The one-dimensional soft-Coulomb model of [He–H–H–H]²⁺

Three electrons on a continuous line repel by w(r) = 1/√(r² + 1), in atomic units. Fixed nuclei of charges 2, 1, 1 and 1 at x = −4.75, −0.75, 0.75 and 4.75 attract each with v(x) = −2/√((x + 4.75)² + 1) − 1/√((x + 0.75)² + 1) − 1/√((x − 0.75)² + 1) − 1/√((x − 4.75)² + 1). E is the lowest doublet, and E′ the lowest quartet. Nuclear repulsion is not included.

Bounds, including those on v, orbital energies and Onsager's cost, are rounded outwards (lower ones down, upper ones up). Gaps and the percentage recovered come from the printed numbers.

Cutting the line at ±13 with Neumann conditions can only lower E, and v ≥ −0.451 outside. With one, two or three electrons out there, their repulsion dropped and the rest bounded as below, the energy is at least −3.793 − 0.451 = −4.244, −2.054 − 2 × 0.451 = −2.956 or −3 × 0.451 = −1.353. So a lower bound for |x| < 13 holds on the whole line, up to −4.244.

At the nuclei, v(−4.75) = −2 − 1/√17 − 1/√31.25 − 1/√91.25 = −2.526, v(−0.75) = −2/√17 − 1 − 1/√3.25 − 1/√31.25 = −2.219, v(0.75) = −2/√31.25 − 1/√3.25 − 1 − 1/√17 = −2.155 and v(4.75) = −2/√91.25 − 1/√31.25 − 1/√17 − 1 = −1.631. Inside the cuts, orbitals 1 to 4 have energies of at least −2.054, −1.971, −1.547, −1.359. Dropping w gives E ≥ −2 × 2.054 − 1.971 = −6.079.

Onsager: w is positive definite, so the three electrons with countercharges 1.1, 0.7, 0.6 and 0.3 at −4.75, −0.75, 0.75 and 4.75 have energy ≥ 0, self-terms included. In place of their repulsion, v becomes −0.9/√((x + 4.75)² + 1) − 0.3/√((x + 0.75)² + 1) − 0.4/√((x − 0.75)² + 1) − 0.7/√((x − 4.75)² + 1), at a cost of ½(3 + 1.1² + 0.7² + 0.6² + 0.3²)w(0) + 0.42w(1.5) + 0.95w(4) + 0.87w(5.5) + 0.33w(9.5) ≤ 3.229. The new levels inside the cuts give E ≥ −2 × 0.841 − 0.764 − 3.229 = −5.675, recovering 35% of w's effect (about 1.15).

A preliminary trial state gives E ≤ −4.92. Bazley's inequality w ≥ P[P(w + c)⁻¹P]⁻¹P − c holds for any projection P and shift c > 0. If P keeps the orbital products with energy under the cutoff −4.92 + 3c, all others stay at or above −4.92, and a finite matrix gives the bound. Projected singly, the pairs in the orbitals (1,1,2), even or odd under exchange, would trade means for harmonic means:
pair | number | ⟨w⟩ | 1/⟨1/(w + 0.02)⟩ − 0.02
(1,1) even | 1 | 0.591 | 0.441
(1,2) odd | 1.5 | 0.397 − 0.149 ≈ 0.248 | 0.226
(1,2) even | 0.5 | 0.397 + 0.149 ≈ 0.546 | 0.383
First order is about −6.079 + 0.591 + 1.5 × 0.248 + 0.5 × 0.546 ≈ −4.843. The cutoff −4.86 keeps 25 doublets and gives −4.946. The best trial state's main configurations in the first eight orbitals have these uncertified weights.
orbitals | energy | in that matrix's lowest state | in the best trial state
(1,1,2) | −2 × 2.054 − 1.971 = −6.079 | 0.7491 | 0.6724
(1,2,2) | −2.054 − 2 × 1.971 = −5.996 | 0.1188 | 0.1562
(1,2,4) | −2.054 − 1.971 − 1.359 = −5.384 | 0.0290 | 0.0460
(1,1,3) | −2 × 2.054 − 1.547 = −5.655 | 0.0382 | 0.0383
(1,2,3) | −2.054 − 1.971 − 1.547 = −5.572 | 0.0203 | 0.0199
(1,1,4) | −2 × 2.054 − 1.359 = −5.467 | 0.0155 | 0.0199
(2,2,3) | −2 × 1.971 − 1.547 = −5.489 | 0.0114 | 0.0145
all others | – | 0.0177 | 0.0328

Rayleigh–Ritz with walls at ±13 gives upper bounds, and gaps are relative to w's effect, 1.15.
c | cutoff | Neumann states | lower | upper | gap | time
0.02 | −4.86 | 25 | −4.946 | −4.917 | 2.5% | 30 ms
0.2 | −4.32 | 65 | −4.9341 | −4.9261 | 0.70% | 40 ms
0.5 | −3.42 | 217 | −4.9306 | −4.9282 | 0.21% | 70 ms
1 | −1.92 | 831 | −4.92935 | −4.92880 | 0.048% | 0.38 s
With fewer states, Neumann cuts at ±6 give −5.084 inside but only −5.577 outside, and walls there give −4.767. Neumann cuts at ±8 give −4.933 inside and −4.711 outside, and walls there give −4.926. Altogether −4.92935 ≤ E ≤ −4.92880.

The same method encloses the other state.
state | bound without w (inside the cuts) | main orbitals and weight | lower | upper | minus E
lowest quartet | −5.572 | (1,2,4), 54% | −4.804399 | −4.804387 | [0.124401, 0.124963]

Moving the four nuclei gives:
spacings | nuclear repulsion | that plus E | E′ − E
3, 0.5, 3 | w(0.5) + 3w(3) + 3w(3.5) + 2w(6.5) = 2.9714 | [−2.76566, −2.76494] | [0.28355, 0.28440]
3.5, 1, 3.5 | w(1) + 3w(3.5) + 3w(4.5) + 2w(8) = 2.4301 | [−2.85965, −2.85904] | [0.18667, 0.18747]
4, 1.5, 4 | w(1.5) + 3w(4) + 3w(5.5) + 2w(9.5) = 2.028333 | [−2.90102, −2.90046] | [0.124401, 0.124963]
4.5, 2, 4.5 | w(2) + 3w(4.5) + 3w(6.5) + 2w(11) = 1.7352 | [−2.9114, −2.9096] | [0.09203, 0.09388]
5.5, 3, 5.5 | w(3) + 3w(5.5) + 3w(8.5) + 2w(14) = 1.3459 | [−2.9052, −2.9009] | [0.08195, 0.08629]
So along this path the total has a local minimum between (4, 1.5, 4) and (5.5, 3, 5.5).